Five strictly correlated dipoles in a row of three model atoms

On a continuous line, the density ρ is a sum of normalized peaks, with weights 2 for exp(−|x|), 1 for exp(−|x − 4|) and 2 for exp(−|x − 7|). Pairs at distance d repel with w = 1/d³. V is the least mean repulsion of any plan, a joint distribution of the five positions with density ρ.

Bounds on the repulsion are rounded outwards (lower ones down, upper ones up), but the terms of a sum to the nearest. Gaps come from the printed numbers.

Let N(x) be the mean number to the left of x. For falling, convex w, Seidl's plan is optimal (Colombo, De Pascale and Di Marino): draw t uniformly from (0, 1), and put the dipoles where N(x) = t, t + 1, t + 2, t + 3 and t + 4. It keeps the count in every interval as steady as whole numbers allow. Here the dipoles' territories meet at x = −0.01, 2.30, 5.17 and 7.03.

To bound its energy, cut t into K equal slices. Since w is convex, a pair's mean repulsion in a slice is at least w at its mean distance (Jensen), and at most the chord of w there, drawn across all distances that the positions' ranges allow (w at the least, if they are unbounded). For K = 5, with the chords from unrounded positions:
t | ranges of the positions | mean positions | repulsion ≥ | ≤
0 to 0.2 | −∞ to −1.62, −0.01 to 0.21, 2.30 to 3.18, 5.17 to 5.76, 7.03 to 7.25 | −2.62, 0.10, 2.76, 5.47, 7.13 | 0.0497 + 0.0064 + 0.0019 + 0.0011 + 0.0531 + 0.0065 + 0.0029 + 0.0502 + 0.0120 + 0.2186 ≥ 0.402 | 0.737
0.2 to 0.4 | −1.62 to −0.93, 0.21 to 0.48, 3.18 to 3.74, 5.76 to 6.22, 7.25 to 7.54 | −1.2332, 0.3398, 3.4803, 5.9993, 7.3856 | 0.2569 + 0.0095 + 0.0026 + 0.0016 + 0.0323 + 0.0055 + 0.0029 + 0.0626 + 0.0168 + 0.3753 ≥ 0.766 | 1.142
0.4 to 0.6 | −0.93 to −0.52, 0.48 to 0.86, 3.74 to 4.13, 6.22 to 6.55, 7.54 to 7.94 | −0.7099, 0.6605, 3.9392, 6.3930, 7.7254 | 0.3886 + 0.0100 + 0.0028 + 0.0017 + 0.0284 + 0.0053 + 0.0028 + 0.0677 + 0.0184 + 0.4228 ≥ 0.948 | 1.408
0.6 to 0.8 | −0.52 to −0.23, 0.86 to 1.42, 4.13 to 4.58, 6.55 to 6.81, 7.94 to 8.63 | −0.370, 1.118, 4.344, 6.690, 8.249 | 0.3035 + 0.0095 + 0.0028 + 0.0016 + 0.0298 + 0.0058 + 0.0028 + 0.0774 + 0.0168 + 0.2639 ≥ 0.713 | 1.073
0.8 to 1 | −0.23 to −0.01, 1.42 to 2.30, 4.58 to 5.17, 6.81 to 7.03, 8.63 to ∞ | −0.1174, 1.8334, 4.8692, 6.9234, 9.6349 | 0.13470 + 0.00806 + 0.00287 + 0.00108 + 0.03574 + 0.00758 + 0.00211 + 0.11536 + 0.00924 + 0.05016 ≥ 0.366 | 0.694

Averaging over the slices, with the last upper bound standing for V in gap/V:
K | V ≥ | V ≤ | gap/V | time
1 | 0.499 | no bound | – | 0.02 s
2 | 0.536 | 5.597 | 767% | 0.02 s
5 | 0.6390 | 1.0108 | 56% | 0.04 s
20 | 0.6581 | 0.6789 | 3.2% | 0.1 s
100 | 0.65947 | 0.66035 | 0.13% | 0.7 s
500 | 0.659536 | 0.659577 | 0.0062% | 3 s

The dual certificate is the Kantorovich potential u, whose slope at x is the leftward force from the other dipoles when one is at x. With u(−∞) = 0, uncertified and from unrounded positions:
x | ρ | N(x) | the others | u′ | u
−4 | 0.019 | 0.019 | 0.0, 2.4, 5.2, 7.0 | 0.014 | 0.022
−3 | 0.050 | 0.050 | 0.0, 2.5, 5.3, 7.1 | 0.039 | 0.046
−2 | 0.14 | 0.137 | 0.1, 2.9, 5.6, 7.2 | 0.151 | 0.126
−1 | 0.37 | 0.372 | 0.4, 3.7, 6.2, 7.5 | 0.706 | 0.494
0 | 1.0 | 1.010 | −4.6, 2.3, 5.2, 7.0 | 0.097 | 1.137
1 | 0.40 | 1.659 | −0.4, 4.2, 6.6, 8.1 | −0.694 | 0.576
2 | 0.21 | 1.939 | −0.1, 5.0, 7.0, 9.8 | −0.119 | 0.226
3 | 0.25 | 2.152 | −1.9, 0.2, 5.6, 7.2 | 0.022 | 0.192
4 | 0.57 | 2.531 | −0.6, 0.7, 6.4, 7.8 | 0.066 | 0.241
5 | 0.33 | 2.945 | −0.1, 2.0, 7.0, 9.9 | 0.161 | 0.338
6 | 0.44 | 3.298 | −1.2, 0.3, 3.5, 7.4 | 0.751 | 0.728
7 | 1.0 | 3.974 | 0.0, 2.2, 5.1, 10.7 | −0.216 | 1.311
8 | 0.38 | 4.623 | −0.5, 0.9, 4.2, 6.6 | −0.768 | 0.528
9 | 0.14 | 4.861 | −0.2, 1.7, 4.8, 6.9 | −0.160 | 0.134
10 | 0.051 | 4.949 | −0.1, 2.0, 5.0, 7.0 | −0.042 | 0.049
11 | 0.019 | 4.981 | 0.0, 2.2, 5.1, 7.0 | −0.015 | 0.023

Moving the peaks, with their shapes fixed (K = 200):
centres | V ≥ | V ≤
0, 2, 3.5 | 2.02313 | 2.02358
0, 3, 5.25 | 0.98249 | 0.98277
0, 6, 10.5 | 0.47814 | 0.47835
0, 8, 14 | 0.43645 | 0.43666